Effective mass along ∇x from the ground state's density, in a rectangular lattice with plane group pg

In the infinite continuum, H = −∇² + (∇²√ρ)/√ρ has ground state √ρ, where

ρ = 1 + 0.5 C₁ − 0.4 C₂ − 0.15 C₃
C₁ = cos x
C₂ = sin x sin y
C₃ = sin 2y

The coordinates are the phases of the reciprocal basis vectors, in which ∇² = ∂x² + 0.75∂y². For small k along ∇x the lowest band is φ|k|². Bound φ = m/m*, which is also a mean-field condensate's superfluid fraction at this density.

Bounds are rounded outwards (lower ones down, upper ones up). Percentages come from the printed numbers.

For periodic u, the state √ρ exp(iκ(x + u)) has energy κ²J, where J = ⟨ρ|∇(x + u)|²⟩ is a mean over the cell. The best u is exact to order κ², so φ = min J. Subdividing the cell proves 0.26 ≤ ρ ≤ 1.74, so φ ≥ 0.26. By Cauchy–Schwarz, any conserved current also gives a lower bound. A uniform one gives φ ≥ 1/⟨1/ρ⟩ ≥ 0.79, and straight streamlines (Leggett) the mean of each line's harmonic mean, φ ≥ 0.81. At fixed x, ρ averages to 1 + 0.5 cos x, so the best u(x) gives the harmonic mean of that, φ ≤ 0.87.

Any u has a residual r = ∇·ρ∇(x + u), and correcting it would lower J by exactly ⟨r (−∇·ρ∇)⁻¹ r⟩. Replacing ρ there by its extremes puts the minimum between J − R/0.26 and J − R/1.74, where R = ⟨r (−∇²)⁻¹ r⟩. These nine waves are needed, with −∇²f = tf:

wave | t | mean square
f₁ = sin x | 1 | 1/2
f₂ = cos x sin y | 1.75 | 1/4
f₃ = sin y | 0.75 | 1/2
f₄ = cos x cos y | 1.75 | 1/4
f₅ = sin 2x | 4 | 1/2
f₆ = sin x sin 2y | 4 | 1/4
f₇ = cos 2x sin y | 4.75 | 1/4
f₈ = sin 2x cos 2y | 7 | 1/4
f₉ = cos x cos 3y | 7.75 | 1/4

∇x·∇C₁ = −f₁, ∇x·∇C₂ = f₂ and ∇x·∇C₃ = 0. So u = 0 has r = −0.5 f₁ − 0.4 f₂ and R = 0.5²×(1/2)/1 + 0.4²×(1/4)/1.75 ≈ 0.1479, giving 0.43 ≤ φ ≤ 0.92, which gains nothing from below. Next vary u in f₁ and f₂.

−∇·(C₁∇f₁) = f₅
−∇·(C₂∇f₁) = −f₇
−∇·(C₃∇f₁) = f₆
−∇·(C₁∇f₂) = (3/8) f₃ + (11/8) f₇
−∇·(C₂∇f₂) = (1/2) f₅ − (7/8) f₈
−∇·(C₃∇f₂) = (1/8) f₄ − (13/8) f₉

With coefficients c₁ and c₂, J = 1 + 0.5 c₁ + 0.2 c₂ + 0.5 c₁² + 0.4375 c₂². Near its minimum, u = −0.5 f₁ − 0.23 f₂ has J ≈ 0.8521 and
r = 0.0025 f₂ + 0.043125 f₃ − 0.0043125 f₄ + 0.204 f₅ − 0.075 f₆ + 0.358125 f₇ + 0.0805 f₈ + 0.0560625 f₉.
Then R ≈ 0.0139 (its largest parts being 49% from f₇, 37% from f₅ and 8.9% from f₃), so 0.798 ≤ φ ≤ 0.845. The best u has the symmetry of ∇x·∇ρ, and all such waves up to a cutoff give:

symmetrized waves in u | J ≤ | φ ≥ | φ ≤ | width/(1 − φ) | time
5 with t ≤ 1.75 | 0.851 | 0.801 | 0.844 | 26% | 1 ms
12 with t ≤ 6.75 | 0.8372 | 0.8299 | 0.8361 | 3.8% | 0.9 ms
27 with t ≤ 15.75 | 0.83492 | 0.83426 | 0.83482 | 0.34% | 5 ms
61 with t ≤ 34.75 | 0.834683 | 0.834664 | 0.834680 | 0.0097% | 2 ms
140 with t ≤ 76 | 0.83467545 | 0.83467534 | 0.83467543 | 5.4×10⁻⁵% | 7 ms

So 1.19807048 ≤ m*/m ≤ 1.19807062. Second order in ρ − 1 gives 1 − 0.1479, which is provably too high, by about 11% of 1 − φ. Along ∇y, φ lies in [0.967, 0.968], so that direction is lighter.

Changing the modulation gives:

ρ | second order | certified φ
1 + 0.25 C₁ − 0.2 C₂ − 0.075 C₃ | 0.963 | [0.962, 0.963]
1 − 0.4 C₂ − 0.15 C₃ | 0.977 | [0.976, 0.977]
1 + 0.5 C₁ − 0.15 C₃ | 0.875 | [0.865, 0.866]
1 + 0.5 C₁ − 0.4 C₂ | 0.852 | [0.835, 0.836]